Effective mass along ∇x from the ground state's density, in a body-centred cubic lattice with space group I4₁32

In the infinite continuum, H = −∇² + (∇²√ρ)/√ρ has ground state √ρ, where

ρ = 1 + 0.5 C₁
C₁ = cos 4x sin y cos z + cyclic

For small k along ∇x the lowest band is φ|k|². Bound φ = m/m*, which is also a mean-field condensate's superfluid fraction at this density. “+ cyclic” adds the two images, under x → y → z → x, of all the terms before it in its sum.

Bounds and percentage ranges are rounded outwards (lower limits down, upper ones up). Percentages come from the printed numbers.

For periodic u, the state √ρ exp(iκ(x + u)) has energy κ²J, where J = ⟨ρ|∇(x + u)|²⟩ is a mean over the cell. The best u is exact to order κ², so φ = min J. Subdividing the cell proves 0.24 ≤ ρ ≤ 1.76, so φ ≥ 0.24. By Cauchy–Schwarz, any conserved current also gives a lower bound. A uniform one gives φ ≥ 1/⟨1/ρ⟩ ≥ 0.88, and straight streamlines (Leggett) the mean of each line's harmonic mean, φ ≥ 0.88. At fixed x, ρ averages to 1, so no u(x) improves on φ ≤ 1.

Any u has a residual r = ∇·ρ∇(x + u), and correcting it would lower J by exactly ⟨r (−∇·ρ∇)⁻¹ r⟩. Replacing ρ there by its extremes puts the minimum between J − R/0.24 and J − R/1.76, where R = ⟨r (−∇²)⁻¹ r⟩. These 15 waves are needed, with −∇²f = tf:

wave | t | mean square
f₁ = sin 4x sin y cos z | 18 | 1/8
f₂ = sin x cos 4y sin z − cos x cos y cos 4z | 18 | 1/4
f₃ = sin 2x cos 2y + sin 2x cos 2z | 8 | 1/2
f₄ = sin 3x sin 3y sin 2z − cos 3x sin 2y cos 3z | 22 | 1/4
f₅ = cos 2x cos 3y sin 3z | 22 | 1/8
f₆ = sin 5x sin 3y sin 2z + cos 5x sin 2y cos 3z | 38 | 1/4
f₇ = sin 3x sin 5y sin 2z + cos 3x sin 2y cos 5z | 38 | 1/4
f₈ = cos 2x cos 5y sin 3z − cos 2x cos 3y sin 5z | 38 | 1/4
f₉ = sin 5x sin 5y sin 2z − cos 5x sin 2y cos 5z | 54 | 1/4
f₁₀ = cos 2x cos 5y sin 5z | 54 | 1/8
f₁₁ = sin 8x | 64 | 1/2
f₁₂ = sin 8x cos 2y − sin 8x cos 2z | 68 | 1/2
f₁₃ = sin 2x cos 8y − sin 2x cos 8z | 68 | 1/2
f₁₄ = sin 8x cos 2y cos 2z | 72 | 1/8
f₁₅ = sin 2x cos 8y cos 2z + sin 2x cos 2y cos 8z | 72 | 1/4

∇x·∇C₁ = −4 f₁ − f₂. So u = 0 has r = −2 f₁ − 0.5 f₂ and R = 2²×(1/8)/18 + 0.5²×(1/4)/18 ≈ 0.03125, giving 0.869 ≤ φ ≤ 0.983, which gains nothing from below. Next vary u in f₁ and f₂.

−∇·(C₁∇f₁) = −(11/8) f₄ − (19/8) f₆ + (19/8) f₇ + (27/8) f₉ + 4 f₁₁ − (17/4) f₁₂ − (9/2) f₁₄
−∇·(C₁∇f₂) = −(1/2) f₃ + (11/8) f₄ + (11/4) f₅ − (19/8) f₆ − (19/8) f₇ + (19/4) f₈ + (27/8) f₉ − (27/4) f₁₀ + (17/4) f₁₃ − (9/2) f₁₅

With coefficients c₁ and c₂, J = 1 + 0.5 c₁ + 0.25 c₂ + 2.25 c₁² + 4.5 c₂². Near its minimum, u = −0.11 f₁ − 0.03 f₂ has J ≈ 0.96878 and
r = −0.02 f₁ + 0.04 f₂ − 0.0075 f₃ − 0.055 f₄ + 0.04125 f₅ − 0.16625 f₆ + 0.095 f₇ + 0.07125 f₈ + 0.23625 f₉ − 0.10125 f₁₀ + 0.22 f₁₁ − 0.23375 f₁₂ + 0.06375 f₁₃ − 0.2475 f₁₄ − 0.0675 f₁₅.
Then R ≈ 0.00156 (its largest parts being 26% from f₁₂, 24% from f₁₁ and 17% from f₉), so 0.9622 ≤ φ ≤ 0.9679. The best u has the symmetry of ∇x·∇ρ, and all such waves up to a cutoff give:

symmetrized waves in u | J ≤ | φ ≥ | φ ≤ | width/(1 − φ) | time
20 with t ≤ 18 | 0.9688 | 0.9623 | 0.9679 | 17% | 5 ms
44 with t ≤ 30 | 0.9688 | 0.9624 | 0.9679 | 17% | 1 ms
107 with t ≤ 54 | 0.9682 | 0.9639 | 0.9676 | 11% | 2 ms
241 with t ≤ 94 | 0.96709 | 0.96669 | 0.96704 | 1.1% | 13 ms
327 with t ≤ 116 | 0.96705 | 0.96678 | 0.96702 | 0.73% | 11 ms

So 1.03410 ≤ m*/m ≤ 1.03437. The table's percentages take 1 − φ as 0.03298. Second order in ρ − 1 gives 1 − 0.03125, which is provably too high, by 5.2% to 6.0% of 1 − φ.

Changing the modulation gives:

ρ | second order | certified φ
1 + 0.25 C₁ | 0.9922 | [0.9920, 0.9921]